Foreseeing from small pieces where a 2-RDM bound needs help: the π electrons of thymine with its C5–O6 bond stretched to 1.45 Å

Thymine (C₅H₆N₂O₂, SMILES Cc1c[nH]c(=O)[nH]c1=O, with its heavy atoms numbered from the left), with its C5–O6 bond stretched from 1.21 to 1.45 Å. Bond lengths in Å: C2–C3 1.34; C8–O9 1.21. We keep 10 electrons in 8 localized RHF/6-31G orbitals, and freeze the other 56. Filled in the mean field: 1 = p(N4), 2 = p(N7), 3 = π(C8–O9), 4 = π(C2–C3), 5 = π(C5–O6). Empty: 6 = π*(C5–O6), 7 = π*(C2–C3), 8 = π*(C8–O9).

H = Σ h_pq E_pq + ½ Σ (pq|rs)(E_pq E_rs − δ_qr E_ps), where E_pq = a_p†a_q + b_p†b_q, and a and b annihilate up and down electrons. Our bounds are for this finite model, defined by these rounded integrals, with h_pq = h_qp, (pq|rs) = (qp|rs) = (rs|pq) and all others zero. Repulsion integrals under 15 were replaced by their mean field. All energies are in millihartree.
h11 = −2873, h22 = −2975, h33 = −2601, h44 = −2547, h55 = −2522, h66 = −2536, h77 = −2209, h88 = −2381, h12 = −78, h13 = 24, h14 = −78, h15 = −52, h16 = −19, h17 = −68, h18 = 22, h23 = −66, h24 = −64, h25 = −51, h27 = 24, h28 = 11, h34 = −109, h35 = 5, h36 = −18, h37 = 2, h38 = −117, h45 = 15, h46 = 19, h47 = 13, h48 = −91, h56 = −139, h57 = 17, h67 = 8, h68 = −11, h78 = −46
(11|11) = 575, (11|22) = 235, (11|33) = 150, (11|44) = 257, (11|55) = 229, (11|66) = 357, (11|77) = 308, (11|88) = 184, (22|22) = 572, (22|33) = 249, (22|44) = 212, (22|55) = 228, (22|66) = 357, (22|77) = 203, (22|88) = 327, (33|33) = 596, (33|44) = 215, (33|55) = 123, (33|66) = 165, (33|77) = 198, (33|88) = 486, (44|44) = 437, (44|55) = 140, (44|66) = 198, (44|77) = 443, (44|88) = 271, (55|55) = 644, (55|66) = 389, (55|77) = 145, (55|88) = 144, (66|66) = 497, (66|77) = 210, (66|88) = 207, (77|77) = 485, (77|88) = 247, (88|88) = 522
(16|16) = 59, (17|17) = 36, (26|26) = 60, (28|28) = 41, (38|38) = 137, (47|47) = 125, (48|48) = 27, (56|56) = 89
(11|16) = −88, (11|17) = 81, (11|18) = 30, (11|26) = 36, (11|37) = 17, (11|38) = 25, (11|47) = −51, (11|56) = 47, (11|67) = −39, (22|16) = 36, (22|26) = −88, (22|27) = −24, (22|28) = −79, (22|34) = 16, (22|38) = 47, (22|48) = 26, (22|56) = 48, (22|68) = 39, (33|18) = −26, (33|24) = 17, (33|26) = −29, (33|28) = 52, (33|34) = 18, (33|36) = 18, (33|37) = −35, (33|38) = −111, (33|47) = 34, (33|48) = 47, (33|56) = 16, (44|16) = −19, (44|17) = −41, (44|28) = 15, (44|38) = 43, (44|46) = 25, (44|47) = 20, (44|48) = −40, (44|56) = 23, (44|78) = −24, (55|12) = 16, (55|16) = 45, (55|17) = 20, (55|26) = 45, (55|28) = −21, (55|46) = −22, (55|56) = −129, (55|57) = −17, (66|12) = 23, (66|15) = 19, (66|16) = 48, (66|17) = 37, (66|25) = 19, (66|26) = 48, (66|28) = −39, (66|38) = 26, (66|46) = −32, (66|56) = 43, (77|14) = 18, (77|16) = −35, (77|17) = −37, (77|27) = 15, (77|34) = −19, (77|37) = 20, (77|38) = 36, (77|46) = 23, (77|47) = −16, (77|48) = −47, (77|56) = 25, (77|78) = −18, (88|18) = −25, (88|23) = 15, (88|24) = 21, (88|26) = −42, (88|28) = 46, (88|34) = 31, (88|37) = −22, (88|38) = 18, (88|47) = 47, (88|48) = 55, (88|56) = 23
(14|47) = −28, (15|56) = 16, (16|17) = −21, (23|38) = 25, (25|56) = 15, (26|28) = 20, (34|38) = 15, (37|47) = −15, (47|67) = 16, (47|78) = −30

We want to raise a lower bound on the energy E of the lowest singlet. In a large molecule, trying every condition would be too slow. Can small pieces of it, as in the method of increments, tell us which to add? The variational 2-RDM (two-electron reduced density matrix) lower bound, or bootstrap, is a semidefinite program. Its unknowns are the one- and two-body moments (expectation values), and it minimizes ⟨H⟩ under conditions that the true state meets. The moments that it finds, the minimizer, need not be those of any state. They can be taken real, and averaged over spin rotations. We start with the sum rules ⟨N⟩ = 10, ⟨E_pq N⟩ = 10⟨E_pq⟩ and ⟨S²⟩ = 0, and with ⟨O†O⟩ ≥ 0 for every O that removes two electrons (the P condition), adds two (Q) or moves one (G). At each step we try several further conditions, and keep the cheapest that gains at least half as much as the best.

For orbital 1, say, α1 = a1†a1, β1 = b1†b1, α1′ = 1 − α1, n1 = E11, m1 = 2 − n1, and z1 and d1 project on zero and double occupation. A configuration lists the number of electrons in each orbital. The upper bound comes from a trial state, here the lowest singlet eigenvector, at −16122.522. Its main configurations, with their weights rounded down, are 22222000 91.9%, 22202020 2.7%, 22022002 2.0%, 22220200 0.92%, 22221100 0.29%, 22122001 0.24%. Numbers are computed in floating point unless they are called proved. Proved bounds are rounded outwards. Unproved energies and gains can be off by 1 in their last digit, as we round them so that they add up. Working uses the printed numbers, an expectation value given without working uses the unrounded moments, and a 0 may be a small number rounded.

We group each empty orbital with the filled one with which it has the largest exchange integral (pq|pq), which gives {1}, {2}, {3,8}, {4,7} and {5,6}. A piece is a few of these groups, with the other orbitals frozen at their mean-field occupations. P, Q and G are exact for two electrons or two holes, so the error starts with pairs of groups. We compare them with the lowest singlet of each such piece that has two to four empty orbitals.
piece | filled orbitals | largest integral that excites both | gap
{3,4,7,8} | π(C8–O9) and π(C2–C3) | (37|47) = −15 | 0.802
{3,5,6,8} | π(C8–O9) and π(C5–O6) | none | 0.079
{4,5,6,7} | π(C2–C3) and π(C5–O6) | none | 0.011
If these errors simply added, the whole bound's would be 0.892.

Step 1. P, Q and G give −16130.752, which leaves a gap of 8.230. We show a few of the moments, rounded, in units of 10⁻⁴. We mostly pick ones that differ a lot from the trial state's, or that a test below depends on.
moment | meaning | trial state | minimizer
z2 | p(N7) empty | 44 | 95
m4n6 | holes in π(C2–C3) times electrons in π*(C5–O6) | 29 | 305
n6n7 | electrons in π*(C5–O6) times electrons in π*(C2–C3) | 37 | 396
n6n8 | electrons in π*(C5–O6) times electrons in π*(C8–O9) | 28 | 362
E61² | a pair from p(N4) to π*(C5–O6) | −994 | −1415
E62² | a pair from p(N7) to π*(C5–O6) | −1001 | −1460
E82n6 | an electron from p(N7) to π*(C8–O9), times electrons in π*(C5–O6) | 21 | 148
Against the trial state, the minimizer changes the terms of H that move no electrons by +21.42. Among the others, it saves most on moving a pair from p(N7) to π*(C5–O6) (−2.76), then a pair from p(N4) to π*(C5–O6) (−2.48), then an electron from p(N7) to π*(C8–O9) (−2.20).
With K = n6 + n7 + n8 electrons excited, ⟨K(K − 1)⟩/⟨K⟩ would be 1 for double excitations alone. It is 1.04 in the trial state and 1.94 in the minimizer, whose excitations come in larger bunches.

To find the numbered tests, we scan thousands of simple inequalities at the minimizer, and pick a few that it breaks, favouring short ones with a large estimated gain.

Erdahl's T2 condition is ⟨O†O + OO†⟩ ≥ 0 for any sum O of products of a creator followed by two annihilators. The three-body terms cancel.
(1) This tests the amplitude for moving an electron from p(N7) to π*(C8–O9) with the T2 operators u = b2†a2a6 and v = b8†a2a6, writing (u,v) for ⟨u†v + vu†⟩.
(u,u) = ⟨α2β2′α6 + α2′β2α6′⟩ = ⟨α2′ − α2′β2′ − α2′α6 + β2′α6⟩ = 103 − 95 − 92 + 89 = 5
(v,v) = ⟨α2α6β8′ + α2′α6′β8⟩ = ⟨α6 − α2′α6 + α2′β8 − α6β8⟩ = 262 − 92 + 82 − 91 = 161
(u,v) = ⟨b8†b2α2′ − b8†b2α6⟩ = −10 − 40 = −50
For O = 4u + v, (O,O) = 16(5) + 161 + 8(−50) = −159, which is impossible. The trial state gives 132.

T1 is like T2, but for products of three annihilators. Braces limit O to some orbitals. Doublet or quartet limits O to that spin. We can ask that a few orbitals have a positive reduced density matrix, with only the electron numbers and spins that the other orbitals can complete. Its higher moments are new unknowns, shared with any other condition on those orbitals.
A condition's cost is its number of Lagrange multipliers: one for an equation or inequality, and r(r + 1)/2 for each spin block with r rows, which makes 6304 for P, Q and G. Its gain is the rise in the bound when we add it and solve again. Its gain in its piece is defined in the same way, for the piece made of its own orbitals, with the conditions kept so far that lie there.
condition | cost | gain in its piece | gain
T1 on {3,4,7,8} | 220 | 0.776 | 0.485
T1 on {3,5,6,8} | 220 | 0.016 | 0.000
quartet T2 on {3,4,7,8} | 300 | 0.776 | 0.753
quartet T2 on {3,5,6,8} | 300 | 0.016 | 0.021
quartet T2 on {4,5,6,7} | 300 | 0.008 | 0.111
density matrix of {4,5,6,7} | 902 | 0.011 | 0.407
We keep T1 on {3,4,7,8}, and the gap falls to 7.745.

Step 2.
moment | meaning | trial state | minimizer
z2 | p(N7) empty | 44 | 94
n6n7 | electrons in π*(C5–O6) times electrons in π*(C2–C3) | 37 | 398
n6n8 | electrons in π*(C5–O6) times electrons in π*(C8–O9) | 28 | 364
E62² | a pair from p(N7) to π*(C5–O6) | −1001 | −1438
E82n6 | an electron from p(N7) to π*(C8–O9), times electrons in π*(C5–O6) | 21 | 150
⟨K(K − 1)⟩/⟨K⟩ is 1.84, against 1.04 in the trial state.

The negative eigenvalues of the whole T1 matrix, over spin orbitals, add up to −1488 in those units, with most weight on products of the orbitals 147 (9%), 238 (8%), 288 (6%) and 478 (5%). Those of T2 add up to −11914, led by 3†28 (2%), 6†38 (2%), 7†47 (2%) and 6†47 (2%).

(2) This tests the amplitude for moving an electron from p(N7) to π*(C8–O9) with the T2 operators u = b2†a2a6, v = b2†a2a3 and w = b8†a2a6.
(u,u) = ⟨α2β2′α6 + α2′β2α6′⟩ = ⟨α2′ − α2′β2′ − α2′α6 + β2′α6⟩ = 102 − 94 − 93 + 89 = 4
(v,v) = ⟨α2β2′α3 + α2′β2α3′⟩ = ⟨β2′ − α2′β2′ + α2′α3′ − β2′α3′⟩ = 102 − 94 + 37 − 40 = 5
(w,w) = ⟨α2α6β8′ + α2′α6′β8⟩ = ⟨α6 − α2′α6 + α2′β8 − α6β8⟩ = 264 − 93 + 82 − 92 = 161
(u,v) = ⟨−a6†a3α2′ + a6†a3β2′⟩ = −1 + (−3) = −4
(u,w) = ⟨b8†b2α2′ − b8†b2α6⟩ = −11 − 40 = −51
(v,w) = ⟨−a3†b8†b2a6⟩ = 2
For O = 4u + v + w, (O,O) = 16(4) + 5 + 161 + 8(−4) + 8(−51) + 2(2) = −206, which is impossible. The trial state gives 132.

T2′ extends T2 by letting each of its two squares add its own single annihilators, on any of the same orbitals, to O.
condition | cost | gain in its piece | gain
quartet T2 on {3,4,7,8} | 300 | 0.000 | 0.321
quartet T2 on {4,5,6,7} | 300 | 0.008 | 0.129
T1 on {1,3,4,7,8} | 875 | 0.210 | 0.897
density matrix of {3,5,6,8} | 902 | 0.079 | 0.428
quartet T2 on {1,3,4,7,8} | 1275 | 0.217 | 0.722
T2′ on {3,4,7,8} | 2928 | 0.026 | 0.449
T2′ on {3,5,6,8} | 2928 | 0.079 | 0.197
T2′ on {4,5,6,7} | 2928 | 0.011 | 0.194
We keep T1 on {1,3,4,7,8}, and the gap falls to 6.848.

Step 3.
moment | meaning | trial state | minimizer
z2 | p(N7) empty | 44 | 93
n6n7 | electrons in π*(C5–O6) times electrons in π*(C2–C3) | 37 | 377
n6n8 | electrons in π*(C5–O6) times electrons in π*(C8–O9) | 28 | 334
E62² | a pair from p(N7) to π*(C5–O6) | −1001 | −1416
E82n6 | an electron from p(N7) to π*(C8–O9), times electrons in π*(C5–O6) | 21 | 142
⟨K(K − 1)⟩/⟨K⟩ is 1.81, against 1.04 in the trial state.

(3) This tests the amplitude for moving an electron from p(N7) to π*(C8–O9) with the T2 operators u = b2†a2a6, v = b8†a2a6 and w = b8†a2a8.
(u,u) = ⟨α2β2′α6 + α2′β2α6′⟩ = ⟨α2′ − α2′β2′ − α2′α6 + β2′α6⟩ = 102 − 93 − 90 + 86 = 5
(v,v) = ⟨α2α6β8′ + α2′α6′β8⟩ = ⟨α6 − α2′α6 + α2′β8 − α6β8⟩ = 254 − 90 + 80 − 84 = 160
(w,w) = ⟨α2α8β8′ + α2′α8′β8⟩ = ⟨α8 − α2′α8 + α2′β8 − α8β8⟩ = 314 − 85 + 80 − 273 = 36
(u,v) = ⟨b8†b2α2′ − b8†b2α6⟩ = −11 − 38 = −49
(u,w) = ⟨−a6†b8†b2a8⟩ = 0
(v,w) = ⟨a8†a6 − a8†a6α2′ − a8†a6β8⟩ = −27 − 12 − 0 = −39
For O = 3u + v + w, (O,O) = 9(5) + 160 + 36 + 6(−49) + 6(0) + 2(−39) = −131, which is impossible. The trial state gives 132.

From here on, if no candidate gains much, we also try T2′ on one or two pieces of three groups, which we pick by an estimate on the whole molecule.
condition | cost | gain in its piece | gain
T1 on {3,5,6,8} | 220 | 0.016 | 0.000
T1 on {1,3,5,6,8} | 875 | 0.025 | 0.000
density matrix of {4,5,6,7} | 902 | 0.011 | 0.322
quartet T2 on {1,3,4,7,8} | 1275 | 0.028 | 0.354
T2′ on {3,4,7,8} | 2928 | 0.026 | 0.255
T2′ on {2,3,5,6,8} | 10455 | 1.563 | 1.256
T2′ on {3,4,5,6,7,8} | 30201 | 0.439 | 2.169
We keep T2′ on {2,3,5,6,8}, and the gap falls to 5.592.

Step 4.
moment | meaning | trial state | minimizer
d7 | π*(C2–C3) doubly occupied | 326 | 380
m4n6 | holes in π(C2–C3) times electrons in π*(C5–O6) | 29 | 218
n6n7 | electrons in π*(C5–O6) times electrons in π*(C2–C3) | 37 | 339
E87 | an electron from π*(C2–C3) to π*(C8–O9) | 141 | 218
E61² | a pair from p(N4) to π*(C5–O6) | −994 | −1294
Against the trial state, the minimizer changes the terms of H that move no electrons by +17.68. Among the others, it saves most on moving a pair from p(N4) to π*(C5–O6) (−1.77), then an electron from p(N4) to π*(C5–O6) (−1.50), then a pair from p(N7) to π*(C5–O6) (−1.50).
⟨K(K − 1)⟩/⟨K⟩ is 1.57, against 1.04 in the trial state.

The negative eigenvalues of T1 add up to −1151, led by 147 (10%), 378 (9%), 238 (7%) and 478 (6%). Those of T2 add up to −7551, led by 6†47 (2%), 8†78 (2%), 6†67 (2%) and 7†67 (2%).

(4) This tests the amplitude for moving an electron from π*(C2–C3) to π*(C8–O9) with the T2 operators u = b7†a7a8, v = b8†a7a8 and w = b7†a6a7.
(u,u) = ⟨α7β7′α8 + α7′β7α8′⟩ = ⟨β7 − α7β7 + α7α8 − β7α8⟩ = 421 − 380 + 41 − 56 = 26
(v,v) = ⟨α7α8β8′ + α7′α8′β8⟩ = ⟨β8 + α7α8 − α7β8 − α8β8⟩ = 307 + 41 − 56 − 260 = 32
(w,w) = ⟨α6α7β7′ + α6′α7′β7⟩ = ⟨β7 + α6α7 − α6β7 − α7β7⟩ = 421 + 82 − 87 − 380 = 36
(u,v) = ⟨b8†b7 − b8†b7α7 − b8†b7α8⟩ = 109 − 40 − 28 = 41
(u,w) = ⟨−a8†a6α7 + a8†a6β7⟩ = −2 + (−2) = −4
(v,w) = ⟨a8†b7†b8a6⟩ = 22
For O = 2u − 2v + w, (O,O) = 4(26) + 4(32) + 36 − 8(41) + 4(−4) − 4(22) = −164, which is impossible. The trial state gives 78.

condition | cost | gain in its piece | gain
quartet T2 on {3,5,6,8} | 300 | 0.016 | 0.000
quartet T2 on {4,5,6,7} | 300 | 0.008 | 0.145
T1 on {1,3,5,6,8} | 875 | 0.025 | 0.000
density matrix of {3,4,7,8} | 902 | 0.026 | 0.422
quartet T2 on {2,3,5,6,8} | 1275 | 0.000 | 0.000
T2′ on {2,4,5,6,7} | 10455 | 0.048 | 0.352
T2′ on {3,4,5,6,7,8} | 30201 | 0.439 | 1.593
We keep T2′ on {3,4,5,6,7,8}, and the gap falls to 3.999.

Step 5.
moment | meaning | trial state | minimizer
n7 | electrons in π*(C2–C3) | 689 | 809
m1m2 | holes in p(N4) times holes in p(N7) | 2 | 107
n6n7 | electrons in π*(C5–O6) times electrons in π*(C2–C3) | 37 | 171
E61² | a pair from p(N4) to π*(C5–O6) | −994 | −1222
E62² | a pair from p(N7) to π*(C5–O6) | −1001 | −1237
⟨K(K − 1)⟩/⟨K⟩ is 1.30, against 1.04 in the trial state.

condition | cost | gain in its piece | gain
quartet T2 on {3,5,6,8} | 300 | 0.016 | 0.000
T1 on {1,4,5,6,7} | 875 | 1.247 | 0.089
density matrix of {3,4,7,8} | 902 | 0.026 | 0.012
quartet T2 on {1,3,5,6,8} | 1275 | 0.034 | 0.006
T2′ on {3,4,7,8} | 2928 | 0.026 | 0.000
T2′ on {4,5,6,7} | 2928 | 0.011 | 0.000
T2′ on {1,4,5,6,7} | 10455 | 1.461 | 0.666
T2′ on {2,3,4,7,8} | 10455 | 0.389 | 0.360
The last addition has cut the gain of the density matrix of {3,4,7,8} from 0.422 to 0.012. We keep T2′ on {1,4,5,6,7}, and the gap falls to 3.333.

At three of the five steps, a condition with the largest gain in its piece also gained most in the whole. But at one of those steps it shared that largest gain with one that did worse in the whole. These five additions cost 52206. Leaving out each addition in turn would lose 0.000, 0.095, 0.721, 1.202 and 0.666. So T1 on {3,4,7,8} could now be dropped. For comparison, P, Q and G would leave 3.200 with all of T1 at a cost of 15792, or 0.248 with all of T2′ at a cost of 164856.

For the conditions that we kept, the Lagrange multipliers write H as a constant plus terms with nonnegative expectation values (a sum-of-squares certificate, too long to print). Rounding them and the trial state, checking in exact arithmetic and rounding the result outwards proves −16125.856 ≤ E ≤ −16122.522.
Evaluating the certificate in the trial state shows where the remaining gap is, rounded so as to add up: 0.317 in P, 0.461 in Q, 1.033 in G, 0.110 in T1 on {1,3,4,7,8}, 0.399 in T2′ on {2,3,5,6,8}, 0.614 in T2′ on {3,4,5,6,7,8} and 0.399 in T2′ on {1,4,5,6,7}. The other condition has under 0.001.